Bose–Hubbard model on the two-leg ladder at fixed chemical potential: moment bootstrap

Each site of the infinite two-leg ladder holds any number of bosons, n = b†b. A site has 2 leg bonds and 1 rung bond.
H = −Σ_leg (b_i†b_j + h.c.) − ½ Σ_rung (b_i†b_j + h.c.) + 2 Σ n_i(n_i − 1) − (5/2) Σ n_i.
Bound e, the lowest energy per site over all particle numbers.

Bounds and proved ranges are rounded outwards (lower ends down, upper ends up). Gaps come from the rounded bounds.

For a first lower bound, dropping (b_i − b_j)†(b_i − b_j) ≥ 0 from every bond leaves 2n(n − 1) − 5n on each site. For n = 0, 1, 2, … this convex function starts 0, −5, −6, −3, 4, so e ≥ −6.

Trial states give the upper bounds −4.246 from a mean-field product with ⟨n⟩ = 1.55 and |⟨b⟩| = 1.15; −4.320 from a product of clusters of 4 sites; −4.326, −4.378, −4.388 and −4.390 from matrix-product states of bond dimension 2, 4, 8 and 12.

The bootstrap works with the moments of a large periodic lattice's ground state, which stays a ground state when averaged over the space group, complex conjugation and the global phase. Let 1 be a neighbour of site 0 across a leg bond and 2 be a neighbour across a rung bond, and average over the choices. Then
e = −(5/2)⟨n⟩ + 2⟨b†²b²⟩ − 2⟨b₀†b₁⟩ − ½⟨b₀†b₂⟩.
Minimizing this under constraints that the ground state obeys gives a lower bound. For any operators O, the matrix ⟨O†O′⟩ is positive (positivity), and ⟨[H, O]⟩ = 0 (stationarity). As no O can lower the energy, the matrix G(O, O′) = ½⟨O†[H, O′] + O′†[H, O]⟩ is positive too (stability). For example,
G(b, b) = (5/2)⟨n⟩ − 4⟨b†²b²⟩ + 2⟨b₀†b₁⟩ + ½⟨b₀†b₂⟩
G(b†, b†) = −5/2 + (11/2)⟨n⟩ + 4⟨b†²b²⟩ − 2⟨b₀†b₁⟩ − ½⟨b₀†b₂⟩
G(n, n) = 2⟨b₀†b₁⟩ + ½⟨b₀†b₂⟩
G(b², b²) = ⟨b†²b²⟩ − 8⟨b†³b³⟩ + 4⟨b₀†²b₀b₁⟩ + ⟨b₀†²b₀b₂⟩
G(b†b², b†b²) = −(3/2)⟨b†²b²⟩ − (19/2)⟨b†³b³⟩ − 4⟨b†⁴b⁴⟩ + 4⟨b₀†²b₀b₁⟩ + ⟨b₀†²b₀b₂⟩ + 2⟨b₀†³b₀²b₁⟩ + ½⟨b₀†³b₀²b₂⟩
G(b†², b†²) = −2 + 44⟨n⟩ + 47⟨b†²b²⟩ + 8⟨b†³b³⟩ − 8⟨b₀†b₁⟩ − 2⟨b₀†b₂⟩ − 4⟨b₀†²b₀b₁⟩ − ⟨b₀†²b₀b₂⟩
G(b, b†b²) = −(3/2)⟨b†²b²⟩ − 4⟨b†³b³⟩ + 2⟨b₀†²b₀b₁⟩ + ½⟨b₀†²b₀b₂⟩

The first rung is positivity for the operators 1, b₀², b₀³, and b, b† and n on site 0 and its 3 neighbours. Later rungs add stationarity and stability, which grow with the moments in use, and these groups of operators with their adjoints (not counting any that the first rung has):
hops (6 operators): b_i†b_j, n_j on bonds at site 0
far (48 operators): b within seven steps
two-step (14 operators): b_i†b_k for two-step paths that contain site 0
cubics (32 operators): b_i, n_i b_i, n_i b_j, b_i†b_j² on the hops' bonds
pairs (13 operators): b_i², b_i b_j there
quartics (19 operators): b_i†²b_i², b_i†²b_i b_j, n_i n_j there
integers: ⟨O†(n₀ − m)(n₀ − m − 1)O′⟩ is positive, for m = 0…3 and O of degree 2 or less
Each dual certificate is checked in interval arithmetic. Its residual is controlled by a priori bounds ⟨b†ᵏbᵏ⟩ ≤ 2.3, 2.9, 2.8, 3.0, … for k = 1, 2, …, which follow from G(bᵏ, bᵏ) ≥ 0.

Each row keeps the earlier constraints. Where there was a choice, the first column shows the gap that each candidate would leave, and the best was taken. Gaps to −4.390 are relative to the size of the best trial state's hopping energy, which is 3.38.
gap if added | added | moments | largest matrix | e ≥ | gap | seconds (other candidates excluded)
– | first rung | 11 | 5 | −6.126 | 51% | 0.02
– | stationarity and stability | 17 | 5 | −6.126 | 51% | 0.03
hops 11%, far 51%, two-step 29%, cubics 16%, pairs 51%, quartics 40%, integers 48% | hops | 67 | 11 | −4.761 | 11% | 0.05
far 11%, two-step 7.8%, cubics 7.1%, pairs 8.3%, quartics 6.3%, integers 11% | quartics | 157 | 30 | −4.603 | 6.3% | 0.1
far 6.3%, two-step 3.9%, cubics 5.7%, pairs 6.3%, integers 6.1% | two-step | 262 | 44 | −4.522 | 3.9% | 0.2
far 3.7%, cubics 3.5%, pairs 3.8%, integers 3.8% | cubics | 406 | 44 | −4.507 | 3.5% | 0.3
far 2.0%, pairs 3.5%, integers 3.4% | far | 887 | 44 | −4.456 | 2.0% | 2
pairs 2.0%, integers 1.9% | integers | 895 | 44 | −4.455 | 1.9% | 3
– | pairs | 895 | 44 | −4.455 | 1.9% | 3
The last rung has 133 stationarity equations. Its gap is 5.5% without stability, 4.0% without quartics, 3.6% without cubics, 3.4% without hops, 3.3% without far, 2.9% without two-step, 2.1% without stationarity, 2.0% without integers and still 1.9% without pairs.

Some optimal moments of the first and last rungs follow. They are uncertified, and quantities at an optimum use their unrounded values. Extremizing a moment on the last rung, with the energy held below the best trial state's, proves a range for it. A dash marks a first-rung moment that isn't in e.
moment | first rung | last rung | proved range
⟨n⟩ | 1.75 | 1.57 | 1.47 to 1.67
⟨b†²b²⟩ | 1.31 | 1.43 | 1.21 to 1.68
⟨b₀†b₁⟩ | 1.75 | 1.36 | 1.25 to 1.46
⟨b₀†b₂⟩ | 1.75 | 1.31 | 1.09 to 1.44
⟨n₀n₁⟩ | – | 2.33 | 2.04 to 2.63
⟨b†³b³⟩ | – | 0.63 | 0.45 to 0.83
At the last optimum, G(b, b†b²)² ≤ G(b, b) G(b†b², b†b²) reads 0.605² ≤ 1.60 × 1.83. The density is strictly between 1 and 2, which excludes a Mott insulator of integer filling. In all, −4.455 ≤ e ≤ −4.390. Fitted to the last rung's moments, the operator A ≈ b₀ + 0.69n₀b₀ − 0.68 Σ_leg b_j − 0.29 Σ_rung b_j + 0.084n₀ Σ_leg b_j + 0.034n₀ Σ_rung b_j − 0.17 Σ_leg n_j b_j − 0.065 Σ_rung n_j b_j has ⟨A†A⟩ = 0.0062 before rounding, against 1.6 for its first term alone, so its square is a nearly tight constraint.

With stationarity, stability, hops, quartics and two-step added, at other chemical potentials:
coefficient of Σ n | e ≥ | trial state's e | ⟨n⟩
−1/2 | −1.89 | −1.77 | 0.80 to 1.21
−3/2 | −3.08 | −2.95 | 1.06 to 1.47
−7/2 | −6.24 | −6.08 | 1.57 to 2.00
−9/2 | −8.21 | −8.05 | 1.83 to 2.26